Stability against breakup of a biexciton with hole masses 1.5 and 1 and electron masses 1.5 and 1 in a plane

Four point charges move in a continuous plane, with H = Σ pᵢ²/2mᵢ + Σᵢ<ⱼ qᵢqⱼ/rᵢⱼ and ħ = 1. Particles 1 to 4 have charges +1, −1, +1, −1 and masses 1.5, 1.5, 1, 1. E is the bottom of the spectrum, at zero total momentum. Labels such as 12 name groups of particles. Is there a bound state, and by how much?

All bounds are rounded outwards (lower ones down, upper ones up), with T and the required −V rounded up. Percentages come from the printed numbers and, except the first trial function's, are rounded down.

By the HVZ theorem the continuum starts at the lowest breakup into two fragments. A trial energy proves binding only against lower bounds on those. A fragment with no attraction counts as 0, and a pair with attraction −g/r and ν = 1/mᵢ + 1/mⱼ has −2g²/ν. Triples are bounded below by a verified local energy (Barta) or by their pairs. Upper bounds come from Gaussians or from their own breakups. Rounded outwards:
12: g = 1, ν = 4/3, energy −1.5
14, 23: g = 1, ν = 5/3, energy −1.2
34: g = 1, ν = 2, energy −1
123, 124: [−1.56160, −1.55115], at least 3.4% below its pair 12
134, 234: [−1.26874, −1.25926], at least 4.9% below its pair 14

The breakups, up to symmetry, are:
fragments | their charges | energy
12 + 34 | 0, 0 | −2.5
14 + 23 | 0, 0 | −2.4
123 + 4 | +1, −1 | [−1.56160, −1.55115]
134 + 2 | +1, −1 | [−1.26874, −1.25926]
13 + 24 | +2, −2 | 0
The lowest is 12 + 34.

A first trial function is exp(−Σ aᵢⱼrᵢⱼ²), with a₁₂ = 0.88, a₁₄ = a₂₃ = 0.0038, a₃₄ = 0.39 and the rest zero. Its kinetic energy is Σaν ≈ (0.88 × 4/3 + 2 × 0.0038 × 5/3 + 0.39 × 2) ≈ 1.966. Each ⟨1/r⟩ is √(2π/Ω), where Ω is the pair's resistance in a network of conductances aᵢⱼ: Ω₁₂ = 1.134, Ω₁₃ = Ω₂₄ = 132.5, Ω₁₄ = Ω₂₃ = 132.5, Ω₃₄ = 2.552. The potential energy is −2.354 + 2 × 0.2178 − 2 × 0.2178 − 1.569 ≈ −3.923. The total, about −1.957, is 22% short of −2.50000.

Sums of such Gaussians, symmetrized and with every aᵢⱼ locally optimized as a random search adds terms, under a growing cap on their widths, give in ball arithmetic the upper bounds U. Margins are relative, and rounded down.
Gaussians | U | margin below −2.50000 | seconds
1 | −2.049 | −18.1% | 0.08
3 | −2.358 | −5.68% | 0.3
8 | −2.590 | 3.60% | 0.5
20 | −2.66897 | 6.75% | 1.3
60 | −2.68835 | 7.53% | 3.2
200 | −2.68987 | 7.59% | 13

U first passes −2.50000 with eight Gaussians. The system is bound, by at least 0.189. A separate splitting of H into triples gives E ≥ −3.1756, so the binding energy is at most 0.676.

In the last trial state (⟨1/r⟩ is rounded so as to raise the energy, and ⟨r⟩ is uncertified):
pairs | qᵢqⱼ | ⟨1/r⟩ | ⟨r⟩ | ⟨r⟩ of the pair alone
12 | −1 | 2.3500 | 0.929 | 0.667
13, 24 | +1 | 1.0403 | 1.50 | –
14, 23 | −1 | 1.7185 | 1.23 | 0.833
34 | −1 | 1.6730 | 1.19 | 1.00
Its potential energy is thus V ≤ −5.3794, and its kinetic energy is found to be T ≤ 1.0391/m₁ + 1.0391/m₂ + 0.65221/m₃ + 0.65221/m₄. For other masses the same state, best dilated, gives E ≤ −V²/(4T). That proves binding if it's below each breakup whose fragments don't have opposite charges, since a 1/r tail binds any that do. For example:
change | T | E ≤ | those breakups ≥ | verdict
m₁ × 0.5 | 3.3827 | −2.1386 | −2.0572 (14 + 23) | bound
m₁ × 0.9 | 2.7669 | −2.6146 | −2.4211 (12 + 34) | bound
m₁ × 1.1 | 2.6270 | −2.7538 | −2.5715 (12 + 34) | bound
m₁ × 2 | 2.3436 | −3.0869 | −3.0000 (12 + 34) | bound
m₃ × 0.5 | 3.3421 | −2.1646 | −2.1667 (12 + 34) | undecided
m₃ × 0.9 | 2.7624 | −2.6189 | −2.4474 (12 + 34) | bound
m₃ × 1.1 | 2.6306 | −2.7501 | −2.5477 (12 + 34) | bound
m₃ × 2 | 2.3638 | −3.0605 | −2.9143 (14 + 23) | bound
At the original masses it's enough that −V ≥ 5.1865 > √(4 × 2.6899 × 2.50000). The repulsions add up to at most 2.081 and can only raise thresholds, so they could all be 9.2% stronger.